Bazley's matrices for the lowest ¹Dᵒ state of Si¹²⁺

In the continuum, with a fixed nucleus, in units of 1/14 bohr and 196 hartree,
H = p₁²/2 + p₂²/2 − 1/r₁ − 1/r₂ + 1/(14r₁₂).
Bound E, the bottom of the spectrum with L = 2, S = 0 and odd parity.

Final and intermediate bounds are rounded outwards (lower ones down, upper ones up), with their coefficients rounded in the safe direction. Gaps come from the printed bounds.

1. No repulsion. The lowest ¹Dᵒ levels Eₖ are −13/72 (2p3d), −5/32 (2p4d), −29/200 (2p5d) and −5/36 (2p6d), with the continuum at −1/8, so E ≥ −0.180556. The radial functions, before normalizing, are
2p: r·e^(−r/2); 3d: r²e^(−r/3); 4d: (12r² − r³)e^(−r/4); 5d: (525r² − 70r³ + 2r⁴)e^(−r/5).

2. The matrix B of r₁₂. With x < y the two radii, r₁₂'s Legendre series contains (x²/(3y) + y)P₀, (x³/(5y²) − x)P₁, (x⁴/(7y³) − x²/(3y))P₂ and (x⁵/(9y⁴) − x³/(5y²))P₃. Call their direct and exchange radial integrals Dₖ and Xₖ. For example, the 2p cloud, spherically averaged, lies at a mean distance r + 10/r − (10/r + 5 + r + r²/12)e^(−r) from a point at radius r.
B₁₁ = D₀ − D₂/5 − X₁/5 + 3X₃/35 ≈ 12.1520, with D₀ ≈ 11.5887, D₂ ≈ −0.7175, X₁ ≈ −2.1687, X₃ ≈ −0.1632
B₁₂ = D₀ − D₂/5 − X₁/5 + 3X₃/35 ≈ −2.92687, with D₀ ≈ −3.12470, D₂ ≈ −0.07934, X₁ ≈ −0.94152, X₃ ≈ −0.07400
B₂₂ = D₀ − D₂/5 − X₁/5 + 3X₃/35 ≈ 21.7910, with D₀ ≈ 21.6142, D₂ ≈ −0.4760, X₁ ≈ −0.4244, X₃ ≈ −0.0379
B₁₃ = D₀ − D₂/5 − X₁/5 + 3X₃/35 ≈ −1.06466, with D₀ ≈ −1.181393, D₂ ≈ −0.030990, X₁ ≈ −0.571889, X₃ ≈ −0.044794
B₂₃ = D₀ − D₂/5 − X₁/5 + 3X₃/35 ≈ −5.92390, with D₀ ≈ −5.99309, D₂ ≈ −0.09466, X₁ ≈ −0.26163, X₃ ≈ −0.02408
B₃₃ = D₀ − D₂/5 − X₁/5 + 3X₃/35 ≈ 34.9908, with D₀ ≈ 34.8942, D₂ ≈ −0.3273, X₁ ≈ −0.1622, X₃ ≈ −0.0156

3. Projecting the repulsion. On any span of these states, 1/(14r₁₂) ≥ B⁻¹/14 by Cauchy–Schwarz, while states outside it keep at least the next bare level. With 2p3d alone, B₁₁ ≤ 12.152 gives E ≥ min(−13/72 + 1/(14·12.152), −5/32) ≥ −0.174678.
For more states, let M = 14B + diag(1/(Eₖ − e)). By Sylvester's law of inertia, the projected operator has as many levels below e as there are Eₖ < e, less the number of M's negative pivots. Each M below comes from the rounded B, and its pivots have the same signs with the exact B.
With 2p4d added, at e = −0.174513, above one bare level, M ≈ [4.6351, −40.97618; −40.97618, 359.8295] has pivots 4.64, −2.42. So E ≥ −0.174513.
With 2p5d added, at e = −0.174470, above one bare level, M ≈ [5.8045, −40.97618, −14.90524; −40.97618, 359.9587, −82.93460; −14.90524, −82.93460, 523.8040] has pivots 5.80, 70.7, −15.3. So E ≥ −0.174470.
Likewise, at e = −0.152682, above two bare levels, M ≈ [134.2517, −40.97618, −14.90524; −40.97618, 24.8049, −82.93460; −14.90524, −82.93460, 620.0456] has pivots 134, 12.3, −3.93, so the second ¹Dᵒ level is at least −0.152682.

4. A trial state. Couple the orbitals r·e^(−8r) (p) and r²e^(−5r) (d), which have ⟨p²⟩ = 64 and 25, and ⟨1/r⟩ = 4 and 5/3.
The first has the potential 1/r − (1/r + 12 + 64r + 512r²/3)e^(−16r), which over the second's radial density (125000r⁶/9)e^(−10r) gives F⁰ ≈ 5/3 − 0.00540 − 0.01494 − 0.02145 − 0.01760 ≈ 1.60728. Slater's other integrals are F² ≈ 0.52678, G¹ ≈ 0.50281 and G³ ≈ 0.29331, and 1/r₁₂ gives F⁰ − F²/5 − G¹/5 + 3G³/35 ≈ 1.42650.
Multiplying the exponents by t gives ⟨H⟩ ≤ 44.5t² − 5.564773t, whose minimum at t ≈ 0.06253 proves E ≤ −0.173970.

Result: −0.17447 ≤ E ≤ −0.173970. Relative to the trial energy's rise above step 1, 0.006586, the gaps are 10.8% (one state), 8.2% (two states) and 7.6% (three states). Removing the outer particle within this sector takes between 9.598 and 9.697 hartrees.

Second case. Bazley's matrices for the lowest ¹Dᵒ state of Ar¹⁶⁺. With a fixed nucleus, in units of 1/18 bohr and 324 hartree,
H = p₁²/2 + p₂²/2 − 1/r₁ − 1/r₂ + 1/(18r₁₂).

1. No repulsion. As in the last case.

2. The matrix B of r₁₂. As in the last case.

3. Projecting the repulsion. On any span of these states, 1/(18r₁₂) ≥ B⁻¹/18 by Cauchy–Schwarz, while states outside it keep at least the next bare level. With 2p3d alone, B₁₁ ≤ 12.152 gives E ≥ min(−13/72 + 1/(18·12.152), −5/32) ≥ −0.175984.
For more states, let M = 18B + diag(1/(Eₖ − e)).
With 2p4d added, at e = −0.175850, above one bare level, M ≈ [6.2212, −52.68366; −52.68366, 443.2584] has pivots 6.22, −2.89. So E ≥ −0.175850.
With 2p5d added, at e = −0.175814, above one bare level, M ≈ [7.8347, −52.68366, −19.16388; −52.68366, 443.3523, −106.63020; −19.16388, −106.63020, 662.2872] has pivots 7.83, 89.1, −7.11. So E ≥ −0.175814.
Likewise, at e = −0.153474, above two bare levels, M ≈ [181.8105, −52.68366, −19.16388; −52.68366, 32.0075, −106.63020; −19.16388, −106.63020, 747.8424] has pivots 182, 16.7, −5.92, so the second ¹Dᵒ level is at least −0.153474.

4. A trial state. Couple the orbitals r·e^(−3r) (p) and r²e^(−2r) (d), which have ⟨p²⟩ = 9 and 4, and ⟨1/r⟩ = 3/2 and 2/3.
The first has the potential 1/r − (1/r + 9/2 + 9r + 9r²)e^(−6r), which over the second's radial density (1024r⁶/45)e^(−4r) gives F⁰ ≈ 2/3 − 0.00273067 − 0.0073728 − 0.01032192 − 0.00825754 ≈ 0.6379837. Slater's other integrals are F² = 0.22275072, G¹ ≈ 0.2242275 and G³ ≈ 0.1307994, and 1/r₁₂ gives F⁰ − F²/5 − G¹/5 + 3G³/35 ≈ 0.559799.
Multiplying the exponents by t gives ⟨H⟩ ≤ 6.5t² − 2.135566t, whose minimum at t ≈ 0.1643 proves E ≤ −0.175409.

Result: −0.175814 ≤ E ≤ −0.175409. Relative to the trial energy's rise above step 1, 0.005147, the gaps are 11.2% (one state), 8.6% (two states) and 7.9% (three states). Removing the outer particle within this sector takes between 16.33 and 16.47 hartrees.

Third case. Bazley's matrices for the lowest ¹Dᵒ state of Fe²⁴⁺. With a fixed nucleus, in units of 1/26 bohr and 676 hartree,
H = p₁²/2 + p₂²/2 − 1/r₁ − 1/r₂ + 1/(26r₁₂).

1. No repulsion. As in the last case.

2. The matrix B of r₁₂. As in the last case.

3. Projecting the repulsion. On any span of these states, 1/(26r₁₂) ≥ B⁻¹/26 by Cauchy–Schwarz, while states outside it keep at least the next bare level. With 2p3d alone, B₁₁ ≤ 12.152 gives E ≥ min(−13/72 + 1/(26·12.152), −5/32) ≥ −0.177391.
For more states, let M = 26B + diag(1/(Eₖ − e)).
With 2p4d added, at e = −0.177294, above one bare level, M ≈ [9.3498, −76.09862; −76.09862, 614.0855] has pivots 9.35, −5.29. So E ≥ −0.177294.
With 2p5d added, at e = −0.177268, above one bare level, M ≈ [11.7746, −76.09862, −27.68116; −76.09862, 614.1443, −154.02140; −27.68116, −154.02140, 940.7513] has pivots 11.8, 122, −30.4. So E ≥ −0.177268.
Likewise, at e = −0.154328, above two bare levels, M ≈ [277.8242, −76.09862, −27.68116; −76.09862, 46.2746, −154.02140; −27.68116, −154.02140, 1016.9649] has pivots 278, 25.4, −12.7, so the second ¹Dᵒ level is at least −0.154328.

4. A trial state. Couple the orbitals r·e^(−3r) (p) and r²e^(−2r) (d), which have ⟨p²⟩ = 9 and 4, and ⟨1/r⟩ = 3/2 and 2/3.
The first has the potential 1/r − (1/r + 9/2 + 9r + 9r²)e^(−6r), which over the second's radial density (1024r⁶/45)e^(−4r) gives F⁰ ≈ 2/3 − 0.00273067 − 0.0073728 − 0.01032192 − 0.00825754 ≈ 0.6379837. Slater's other integrals are F² = 0.22275072, G¹ ≈ 0.2242275 and G³ ≈ 0.1307994, and 1/r₁₂ gives F⁰ − F²/5 − G¹/5 + 3G³/35 ≈ 0.559799.
Multiplying the exponents by t gives ⟨H⟩ ≤ 6.5t² − 2.145135t, whose minimum at t ≈ 0.1650 proves E ≤ −0.176984.

Result: −0.177268 ≤ E ≤ −0.176984. Relative to the trial energy's rise above step 1, 0.003572, the gaps are 11.4% (one state), 8.7% (two states) and 8.0% (three states). Removing the outer particle within this sector takes between 35.14 and 35.34 hartrees.